Boundary terms in a cluster bound for the Hubbard model on the square lattice of plaquettes at n = 1

Spin-½ electrons move on an infinite two-dimensional lattice with sites A, B, C and D in each cell. Each cell's bonds, with the far end's cell offset in brackets, are of two types:
  α (in plaquettes): A–B, A–C, B–D, C–D, with t = 1
  β (between plaquettes): B–A(1,0), D–C(1,0), C–A(0,1), D–B(0,1), with t = 0.8
Each site has four bonds.

  H = −Σ_bonds t T_ij + Σ_sites (U/2) q_i²,

with T_ij = Σ_σ (c†_iσ c_jσ + h.c.) and q_i = n_i − 1. Here U = 2. There is n = 1 electron per site, and e is the ground-state energy per site.

Take the cluster A00 B00 C00 D00 B01 C10, with sites numbered 1 to 6 in that order. Sites are named by position, so B10 is site B of cell (1,0). Which equalities between the means of equivalent operators raise its lower bound on e most, starting from equal weights?

Bounds are rounded outwards (lower ones down, upper ones up). Gaps and percentages come from the printed numbers.

Averaging a ground state over the lattice's symmetries keeps its energy and gives equivalent terms equal means. All sites are equivalent. So if a cluster operator h has the same total coefficient, for each type of term, as one cell of H, then 4e = ⟨h⟩, which is at least the lowest level λ of h over all sectors of particle number and Sᶻ. Particle–hole symmetry makes a chemical potential unnecessary. A cluster's means refer to the lowest state of h, or to a mixture if there are several. The cluster has the bonds α 12 13 24 34, β 45 46. Equal weights give
  h = −(T_12 + T_13 + T_24 + T_34) − 1.6(T_45 + T_46) + (2/3)(q_1² + q_2² + q_3² + q_4² + q_5² + q_6²),
and e ≥ −1.5947. The largest sector has 400 states. Some of the means that should agree are (uncertified)
  q_1² 0.395, q_2² 0.280, q_4² 0.448, q_5² 0.298;
  T_12 1.270, T_24 0.504.

Upper bounds come from trial states. Uncorrelated sites, filled at random so as to minimize just the on-site terms, have energy 0. A Hartree–Fock state (local spins up to 0.21, hardly any net spin) gives e ≤ −0.9905. Separate strips holding 7/8 of the bonds, in matrix-product states of bond dimension 50, give e ≤ −0.9010. A gap is the distance from a lower bound to −0.9905, relative to the energy 0.9905 gained over the uncorrelated sites.

If operators F and G are equivalent in the lattice, a multiple of F − G may be added to h, and the best one forces ⟨F⟩ = ⟨G⟩. Below, operators are averaged over the permutations generated by (2 3)(5 6). We write S_i for the spin at i, X_ij = Σ_σ (c†_iσ c_jσ + h.c.)(n_i,−σ − ½), Y_ij = Σ_σ (c†_iσ c_jσ + h.c.)(n_i,−σ − n_j,−σ)², S_ij = ½ c†_i σ c_j + h.c. (σ being the Pauli matrices) and R_kij = c†_k↑ c†_k↓ (c_i↓ c_j↑ + c_j↓ c_i↑) + h.c. For the five types of operator whose means disagree most, among simple ones on up to three orbitals, imposing just the most violated relation gives
  T_12 − T_24, with mean 0.766: e ≥ −1.4742;
  Y_12 − Y_24, with mean 0.731: e ≥ −1.4638;
  q_4² T_12 − q_2² T_34, with mean 0.476: e ≥ −1.4868;
  R_123 − R_423, with mean 0.286: e ≥ −1.5271;
  q_4 T_23 − q_1 T_23, with mean 0.286: e ≥ −1.5328.
Each step below makes such trials and keeps the best, reoptimizing all coefficients. An arrow is a translation, and ~ another symmetry.
step | F | G | their sites | ⟨F⟩, ⟨G⟩ before | both after | lower bound | its rise as a share of the starting gap
1 | Y_12 | Y_24 | A00 B00 ~ B00 D00 | 1.014, 0.283 | 0.570 | −1.4638 | 22%
2 | q_4² | q_5² | D00 ~ B01 | 0.464, 0.266 | 0.414 | −1.4165 | 7.8%
3 | S_4·S_23 | S_1·S_23 | D00 B00 C00 ~ A00 B00 C00 | −0.115, −0.340 | −0.178 | −1.3951 | 3.5%
4 | q_4² T_12 | q_2² T_34 | D00 A00 B00 ~ B00 C00 D00 | 0.401, 0.168 | 0.382 | −1.3834 | 1.9%
5 | T_12 | T_24 | A00 B00 ~ B00 D00 | 0.976, 0.855 | 0.910 | −1.3715 | 2.0%
6 | q_4² | q_1² | D00 ~ A00 | 0.395, 0.282 | 0.381 | −1.3594 | 2.0%
7 | X_23 | X_14 | B00 C00 ~ A00 D00 | 0.059, −0.022 | 0.007 | −1.3566 | 0.5%
8 | q_2² S_1·S_4 | q_1² S_2·S_3 | B00 A00 D00 ~ A00 B00 C00 | −0.013, −0.041 | −0.014 | −1.3549 | 0.3%
9 | R_214 | R_423 | B00 A00 D00 ~ D00 B00 C00 | 0.212, 0.187 | 0.200 | −1.3536 | 0.2%

At step 2 the largest mismatch, 0.242 between q_4² T_12 and q_2² T_34, would have gained 0.0213, against 0.0473 for the one kept. Steps 1, 3, 4, 7, 8 and 9 bring in operators that h did not contain. Rounded to three decimals, the final certificate adds to h
  −0.094(Y_12 − Y_24) + 1.333(q_4² − q_5²) − 0.361(S_4·S_23 − S_1·S_23) + 0.3(q_4² T_12 − q_2² T_34) + 1.547(T_12 − T_24) + 0.824(q_4² − q_1²) + 0.463(X_23 − X_14) + 0.557(q_2² S_1·S_4 − q_1² S_2·S_3) + 0.407(R_214 − R_423).
With 0, 1, 2, … electrons the lowest levels are about 4.00, −1.41, −4.98, −5.20, −5.415, −5.415, −5.415, −5.415, −5.415, −5.20, −4.98, −1.41, 4.00. The proved minimum gives e ≥ −5.4148/4 = −1.3537. A separate certificate, not shown, has less rounded coefficients, and its own minimum over all particle numbers gives −1.3536.

Optimizing the weights of H's terms imposes 4 relations and gives −1.3685. Whole families, with P_ij = c†_i↑ c†_i↓ c_j↓ c_j↑ + h.c., add to that:
family | more relations | lower bound | share of that gap closed
+ q_k² S_i·S_j | 5 | −1.3572 | 3.0%
+ X_ij | 3 | −1.3599 | 2.3%
+ S_i·S_j | 2 | −1.3603 | 2.2%
+ q_k² T_ij | 3 | −1.3606 | 2.1%
+ R_kij | 2 | −1.3612 | 1.9%
+ S_k·S_ij | 2 | −1.3618 | 1.8%
+ P_ij | 2 | −1.3631 | 1.4%
+ q_i q_j | 2 | −1.3640 | 1.2%
+ q_k T_ij | 2 | −1.3642 | 1.1%
+ q_i² q_j² | 2 | −1.3680 | 0.1%
+ the families on up to two orbitals together | 12 | −1.3533 | 4.0%
+ the families on up to three orbitals together | 26 | −1.3511 | 4.6%
The first eight families' largest mismatches at the optimized weights are q_4² S_2·S_3 0.026 against q_2² S_1·S_4 −0.019; X_23 0.210 against X_41 0.005; S_2·S_3 0.101 against S_1·S_4 0.001; q_4² T_12 0.351 against q_2² T_13 0.252; R_214 0.236 against R_423 0.186; S_2·S_14 −0.171 against S_4·S_23 −0.237; P_14 −0.0003 against P_23 −0.134; q_1 q_4 −0.0003 against q_2 q_3 −0.134.
The family Y_ij, with one relation, gains next to nothing alone and has no row. The last row took 1 s from a warm start, and the nine chosen relations reach 99% of its gain over their starting point.

The gap 0.3606 of the best bound splits among the terms of H by the difference of their uncertified means:
term | coefficient per site | mean in the bound | in the best trial state | part of the gap
q_i² | 1 | 0.3978 | 0.4088 | 0.011
T_ij on α bonds | −1 | 0.9685 | 0.8429 | 0.126
T_ij on β bonds | −0.8 | 0.9756 | 0.6955 | 0.224

Result: −1.3511 ≤ e ≤ −0.9905, a gap of 36%. The lower bound comes from adding the families on up to three orbitals together, by a separate certificate that is not shown.